Onsager's bound for U⁵⁰⁺

In atomic units and in the continuum, 42 electrons around a fixed charge 92 have H = Σ (pᵢ²/2 − 92/rᵢ) + Σ 1/rᵢⱼ, with 861 pairs. Bound the lowest energy E.

Final and intermediate bounds are rounded outwards (lower ones down, upper ones up), with their coefficients rounded in the safe direction. Gaps and percentages come from the printed numbers.

1. Bare shells. The repulsion is positive and can be dropped. The levels −4232/n², with 2n² places each, fill as 2, 8, 18, 14, so E ≥ −4232·(2 + 8/4 + 18/9 + 14/16) ≥ −29100.

2. Screened shells. Let v = δ/(e^(δr) − 1). Lowering the centrifugal 1/r² to v² + δv makes −92v solvable (Eckart), with levels −(92/n − nδ/2)²/2 for all ℓ < n. Once n²δ ≥ 184 a level counts as 0, which is higher. Their filled sum is at least
S = −(92 − δ/2)² − 4(46 − δ)² − 9(92/3 − 3δ/2)² − 7(23 − 2δ)² = −29095 + 1932δ − 105δ²/2.
A cloud with potential Q(1/r − v) turns p²/2 − 92/r into Q/92 of the screened operator plus 1 − Q/92 of the bare one, and each is filled separately.

3. Onsager's inequality. The kernel (1 − e^(−μr))/r < 1/r is positive definite, and completing its square about a potential u(r)/r with u(0) = 0 gives Σ 1/rᵢⱼ ≥ Σ u(rᵢ)/rᵢ − ½∫(u′² + u″²/μ²)dr − 21μ. For u = Q(1 − rv) the integral term is Q²(δ + δ³/(5μ²))(15 − π²)/36, and (15 − π²)/36 < 1/7. The best μ/δ is near (2Q²/735)^(1/3). Here and below, the rows show the best Q from a scan of integers, and a few others.
Q = 21, μ = 1.1δ: E ≥ (21/92)S − (71/92)·29100 − (441/7 + 441/(35·1.1²) + 42·1.1/2)δ ≥ −29100 + 344.4δ − 11.99δ², at least −26630 for δ = 14.
Q = 31, μ = 1.4δ: E ≥ (31/92)S − (61/92)·29100 − (961/7 + 961/(35·1.4²) + 42·1.4/2)δ ≥ −29100 + 470.3δ − 17.70δ², at least −25980 for δ = 13.
Q = 42, μ = 1.7δ: E ≥ (21/46)S − (25/46)·29100 − (1764/7 + 1764/(35·1.7²) + 42·1.7/2)δ ≥ −29100 + 576.8δ − 23.97δ², at least −25640 for δ = 12.
Q = 49, μ = 1.9δ: E ≥ (49/92)S − (43/92)·29100 − (2401/7 + 2401/(35·1.9²) + 42·1.9/2)δ ≥ −29100 + 627.0δ − 27.97δ², at least −25590 for δ = 11.

4. A trial state. For this bound, take the filling 1s² 2p⁶ 2s² 3d¹⁰ 3s² 3p⁶ 4f¹⁴, which needn't be the atom's own. Average over determinants and drop exchange. By Newton's theorem each pair repels by at most ⟨1/r⟩ of its later member, so each subshell sees a point charge Z* and can be hydrogenic. Within a nodeless one there is a further factor 1 − C(4n, 2n)/16ⁿ, at most 5/8 for 1s, 0.73 for 2p, 0.78 for 3d and 0.81 for 4f. Some combination of hydrogenic 2p and 3p is orthogonal to the 2p already chosen, and serves as 3p with energy at most −Z*²/18; likewise for 2s and 3s.
1s²: Z* = 92 − 5/16 = 91.6875, energy −2·91.6875²/2 ≤ −8406
2p⁶: Z* = 92 − 2 − 2.5·0.73 = 88.175, energy −6·88.175²/8 ≤ −5831
2s²: Z* = 92 − 8 − 0.5 = 83.5, energy −2·83.5²/8 ≤ −1743
3d¹⁰: Z* = 92 − 10 − 4.5·0.78 = 78.49, energy −10·78.49²/18 ≤ −3422
3s²: Z* = 92 − 20 − 0.5 = 71.5, energy −2·71.5²/18 ≤ −568
3p⁶: Z* = 92 − 22 − 2.5 = 67.5, energy −6·67.5²/18 ≤ −1518
4f¹⁴: Z* = 92 − 28 − 6.5·0.81 = 58.735, energy −14·58.735²/32 ≤ −1509
The sum is −22997, and rounding up, E ≤ −22990.

Result: −25590 ≤ E ≤ −22990. Relative to the trial state's total binding, 22990, the gaps are 26.6% (no repulsion) and 11.3% (Onsager). Screening with Q = 49 closes 57.4% of the first gap.

Uncertified slack: at Q = 49 and δ = 11 the true one-particle levels are 1s² −3971, 2s² −821, 2p⁶ −815, 3s² −271, 3p⁶ −266, 3d¹⁰ −257, 4s² −112, 4p⁶ −109, 4d⁶ −102. They sum to about −20672, against (49/92)S − (43/92)·29100 ≈ −21162, so step 2 loses 490. A numerical mean field with exchange gives −23902, which is 912 below the trial bound. That leaves 1198 of the gap 2600 to Onsager's step and that estimate's own error.

Second case. Onsager's bound for Ds⁶⁸⁺. 42 electrons around a fixed charge 110 have H = Σ (pᵢ²/2 − 110/rᵢ) + Σ 1/rᵢⱼ, with 861 pairs.

1. Bare shells. The levels −6050/n², with 2n² places each, fill as 2, 8, 18, 14, so E ≥ −6050·(2 + 8/4 + 18/9 + 14/16) = −166375/4 ≥ −41600.

2. Screened shells. Their filled sum is at least
S = −(110 − δ/2)² − 4(55 − δ)² − 9(110/3 − 3δ/2)² − 7(55/2 − 2δ)² = −166375/4 + 2310δ − 105δ²/2.

3. One kernel for everything. The kernel w = 1/r − v has a positive Fourier transform (Mathieu's inequality), and w(0) = δ/2. So the w-energy of 42 unit charges and a central −Q, self-energies included, isn't negative: Σ 1/rᵢⱼ ≥ QΣ w(rᵢ) − (42 + Q²)δ/4.
Q = 21: E ≥ (21/110)S − (89/110)·41600 − (42/4 + 441/4)δ ≥ −41600 + 320.2δ − 10.03δ², at least −39050 for δ = 16.
Q = 28: E ≥ (14/55)S − (41/55)·41600 − (42/4 + 784/4)δ ≥ −41600 + 381.5δ − 13.37δ², at least −38880 for δ = 14.
Q = 42: E ≥ (21/55)S − (34/55)·41600 − (42/4 + 1764/4)δ ≥ −41600 + 430.5δ − 20.05δ², at least −39300 for δ = 11.

4. Onsager's inequality. The kernel (1 − e^(−μr))/r < 1/r is positive definite, and completing its square about a potential u(r)/r with u(0) = 0 gives Σ 1/rᵢⱼ ≥ Σ u(rᵢ)/rᵢ − ½∫(u′² + u″²/μ²)dr − 21μ. The best μ/δ is near (2Q²/735)^(1/3).
Q = 21, μ = 1.1δ: E ≥ (21/110)S − (89/110)·41600 − (441/7 + 441/(35·1.1²) + 42·1.1/2)δ ≥ −41600 + 344.4δ − 10.03δ², at least −38650 for δ = 17.
Q = 31, μ = 1.4δ: E ≥ (31/110)S − (79/110)·41600 − (961/7 + 961/(35·1.4²) + 42·1.4/2)δ ≥ −41600 + 470.3δ − 14.80δ², at least −37870 for δ = 16.
Q = 42, μ = 1.7δ: E ≥ (21/55)S − (34/55)·41600 − (1764/7 + 1764/(35·1.7²) + 42·1.7/2)δ ≥ −41600 + 576.8δ − 20.05δ², at least −37460 for δ = 14.
Q = 48, μ = 1.8δ: E ≥ (24/55)S − (31/55)·41600 − (2304/7 + 2304/(35·1.8²) + 42·1.8/2)δ ≥ −41600 + 620.7δ − 22.91δ², at least −37410 for δ = 14.

5. A trial state.
1s²: Z* = 110 − 5/16 = 109.6875, energy −2·109.6875²/2 ≤ −12031
2p⁶: Z* = 110 − 2 − 2.5·0.73 = 106.175, energy −6·106.175²/8 ≤ −8454
2s²: Z* = 110 − 8 − 0.5 = 101.5, energy −2·101.5²/8 ≤ −2575
3d¹⁰: Z* = 110 − 10 − 4.5·0.78 = 96.49, energy −10·96.49²/18 ≤ −5172
3s²: Z* = 110 − 20 − 0.5 = 89.5, energy −2·89.5²/18 ≤ −890
3p⁶: Z* = 110 − 22 − 2.5 = 85.5, energy −6·85.5²/18 ≤ −2436
4f¹⁴: Z* = 110 − 28 − 6.5·0.81 = 76.735, energy −14·76.735²/32 ≤ −2576
The sum is −34134, and rounding up, E ≤ −34130.

Result: −37410 ≤ E ≤ −34130. Relative to the trial state's total binding, 34130, the gaps are 21.9% (no repulsion), 13.9% (Onsager, one kernel) and 9.6% (Onsager). Screening with Q = 48 closes 56.1% of the first gap.

Uncertified slack: at Q = 48 and δ = 14 the true one-particle levels are 1s² −5725, 2s² −1219, 2p⁶ −1212, 3s² −429, 3p⁶ −423, 3d¹⁰ −410, 4s² −194, 4p⁶ −189, 4d⁶ −180. They sum to about −31258, against (24/55)S − (31/55)·41600 ≈ −31975, so step 2 loses 717. A numerical mean field with exchange gives −35288, which is 1158 below the trial bound. That leaves 1405 of the gap 3280 to Onsager's step and that estimate's own error.